Bottom of the lowest band, from local energies, in a one-dimensional lattice with a centre of inversion

A particle in the infinite continuum has H = −∇² + V, where

V = −4 C₁ − 2.5 C₂
C₁ = cos 3x
C₂ = cos 4x

Here x is the position times the lattice's wave number b, and energies are in units of ħ²b²/2m. Bound the least energy E₀, which is measured from V's mean.

Bounds are rounded outwards (lower ones down, upper ones up). Percentages come from the printed numbers.

Term by term, V ≥ v = −(4×1 + 2.5×1) = −6.5. To improve on E₀ ≥ −6.5, write H = (∇ + ∇S)†·(∇ + ∇S) + ε, with S real and periodic. Here ε = V + ∇²S − |∇S|² is the local energy of exp(−S). The first term is nonnegative and annihilates exp(−S), so min ε ≤ E₀ ≤ max ε (Barta).

Build S from C₁ and C₂. Each symmetrized wave C below has −∇²C = tC, so its coefficient in ∇Cᵢ·∇Cⱼ is that in CᵢCⱼ times (tᵢ + tⱼ − t)/2.

wave | t | size at most
C₁ | 9 | 1
C₂ | 16 | 1
C₃ = cos x | 1 | 1
C₄ = cos 6x | 36 | 1
C₅ = cos 7x | 49 | 1
C₆ = cos 8x | 64 | 1

C₁² = 1/2 + (1/2) C₄, so |∇C₁|² = 9/2 − (9/2) C₄
C₁C₂ = (1/2) C₃ + (1/2) C₅, so ∇C₁·∇C₂ = 6 C₃ − 6 C₅
C₂² = 1/2 + (1/2) C₆, so |∇C₂|² = 8 − 8 C₆

For S = s₁C₁ + s₂C₂, ε has mean −4.5 s₁² − 8 s₂², and its terms include C₁ times −4 − 9 s₁ and C₂ times −2.5 − 16 s₂.

The coefficients −4/9 and −0.15625 would make ∇²S cancel V. Tuned for a term-by-term estimate, S = −0.3 C₁ − 0.15 C₂ gives
ε = −0.585 − 1.3 C₁ − 0.1 C₂ − 0.54 C₃ + 0.405 C₄ + 0.54 C₅ + 0.18 C₆.
The waves add up to at most 3.065 in size, so E₀ ≥ −3.65.

Tuned for the true minimum, S = −0.35 C₁ − 0.086 C₂ gives
ε = −0.610418 − 0.85 C₁ − 1.124 C₂ − 0.3612 C₃ + 0.55125 C₄ + 0.3612 C₅ + 0.059168 C₆.
At x = π/2, ε ≈ −2.23, and subdivision proves −2.25 ≤ ε ≤ 1.8 everywhere.

Since min ε is concave in S, it can be maximized numerically, and then proved by subdivision. The listed waves join S in order of their terms' sizes in the last ε above. The shortfall is measured from the upper end of −1.36638 ≤ E₀ ≤ −1.36637, which Ritz's method and a Schur complement give in 56 fully symmetric functions (the ground state is positive, so it has that symmetry).

waves in S | rounded coefficients of C₁, C₂ | E₀ ≥ | relative shortfall | time
C₁ and C₂ | −0.35, −0.087 | −2.248 | 65% | 13 ms
+ C₃, C₄ | −0.41, −0.12 | −1.663 | 22% | 12 ms
+ C₅, C₆ | −0.44, −0.11 | −1.576 | 15% | 8 ms
+ 6 more from the previous row's ε | −0.42, −0.065 | −1.3738 | 0.54% | 65 ms

Add one wave to C₁ and C₂ and optimize again. C₃ with a rounded coefficient of −0.93 gives E₀ ≥ −1.909 (removing 38% of the shortfall), C₄ with 0.028 gives −1.808 (50%), C₅ with 0.016 gives −1.824 (48%) and C₆ with 0.0085 gives −1.947 (34%).

Second-order perturbation theory gives −4²×(1/2)/9 − 2.5²×(1/2)/16 ≈ −1.084, which is provably too high, by about 21% of |E₀|.